Bazley's bounds for two electrons in a three-dimensional trap, with truncated Coulomb repulsion

Two electrons in ℝ³ have H = ½(p₁² + p₂² + r₁² + r₂²) + V in oscillator units, with V = 20/(1 + r) at distance r. E is the lowest level with relative angular momentum 1 (a triplet) and an unexcited centre of mass.

Bounds are rounded outwards (lower ones down, upper ones up). Gaps come from the printed numbers.

Write the state as f(r) times the free r exp(−r²/4). On f, H = 4 + K + V, and means ⟨…⟩ have the weight r⁴ exp(−r²/2). Here Krᵏ = k rᵏ − k(k + 3) rᵏ⁻², so Kr² = −10 + 2r² and Kr⁴ = −28r² + 4r⁴. ⟨Krᵏ⟩ = 0 and ⟨r⟩ = μ = (8/3)√(2/π) ≈ 2.127692 give ⟨r²⟩ = 5, ⟨r³⟩ = 6μ, ⟨r⁴⟩ = 35, ⟨r⁵⟩ = 48μ, ⟨r⁶⟩ = 315, ⟨r⁷⟩ = 480μ, ⟨r⁸⟩ = 3465 and ⟨r⁹⟩ = 5760μ.

K has eigenfunctions f₀ = 1, f₁ = 1 − (1/5)r² and f₂ = 1 − (2/5)r² + (1/35)r⁴, at 0, 2 and 4, and ⟨f₁²⟩ = ⟨1 − (2/5)r² + (1/25)r⁴⟩ = 1 − 2 + 7/5 = 2/5 and ⟨f₂²⟩ = ⟨1 − (4/5)r² + (38/175)r⁴ − (4/175)r⁶ + (1/1225)r⁸⟩ = 1 − 4 + 38/5 − 36/5 + 99/35 = 8/35. If P projects on the first n, Schwarz's inequality gives Bazley's V ≥ P(PV⁻¹P)⁻¹P. K plus this smaller operator is an n × n matrix with all other levels untouched, so its levels are lower bounds. V⁻¹ = (1 + r)/20 needs
⟨f₀|1 + r|f₀⟩ = ⟨1 + r⟩ = 1 + μ
⟨f₀|1 + r|f₁⟩ = ⟨1 + r − (1/5)r² − (1/5)r³⟩ = 1 + μ − 1 − (6/5)μ = −(1/5)μ
⟨f₁|1 + r|f₁⟩ = ⟨1 + r − (2/5)r² − (2/5)r³ + (1/25)r⁴ + (1/25)r⁵⟩ = 2/5 + (13/25)μ
⟨f₀|1 + r|f₂⟩ = ⟨1 + r − (2/5)r² − (2/5)r³ + (1/35)r⁴ + (1/35)r⁵⟩ = −(1/35)μ
⟨f₁|1 + r|f₂⟩ = ⟨1 + r − (3/5)r² − (3/5)r³ + (19/175)r⁴ + (19/175)r⁵ − (1/175)r⁶ − (1/175)r⁷⟩ = −(23/175)μ
⟨f₂|1 + r|f₂⟩ = ⟨1 + r − (4/5)r² − (4/5)r³ + (38/175)r⁴ + (38/175)r⁵ − (4/175)r⁶ − (4/175)r⁷ + (1/1225)r⁸ + (1/1225)r⁹⟩ = 8/35 + (433/1225)μ.
Normalized, V⁻¹ ≈ [[0.1564, −0.03364, −0.006358], [−0.03364, 0.1883, −0.04624], [−0.006358, −0.04624, 0.2145]], which is inverted before rounding.
n = 1 gives the level 20/(1 + μ) ≈ 6.394, but f₁ stays at 2, so only E − 4 ≥ 2.
For n = 2, inverting and adding K gives [[6.650, 1.188], [1.188, 7.523]], with lowest eigenvalue 7.0865 − √(0.4365² + 1.188²) ≈ 5.821, but f₂ stays at 4, so only E − 4 ≥ 4.
For n = 3, inverting and adding K gives [[6.697, 1.315, 0.482], [1.315, 7.866, 1.303], [0.482, 1.303, 8.957]], with lowest eigenvalue 5.805 < 6, so E − 4 ≥ 5.805.

Rayleigh–Ritz in the same functions gives upper bounds. Here are the bounds on E − 4, with gaps relative to V's shift of this level, about 5.81.
n | lower | upper | gap
1 | 2.000 | 6.724 | 81%
2 | 4.000 | 5.846 | 32%
4 | 5.8052902 | 5.8053001 | 0.00017%
8 | 5.8052919 | 5.8052958 | 6.7×10⁻⁵%
16 | 5.80529368 | 5.80529449 | 1.4×10⁻⁵%
32 | 5.80529420 | 5.80529432 | 2.1×10⁻⁶%
Inner projections and Rayleigh–Ritz on 8 powers of r, odd ones included (40 ms), give 5.805294247 ≤ E − 4 ≤ 5.805294323. Altogether 9.805294247 ≤ E ≤ 9.80529432.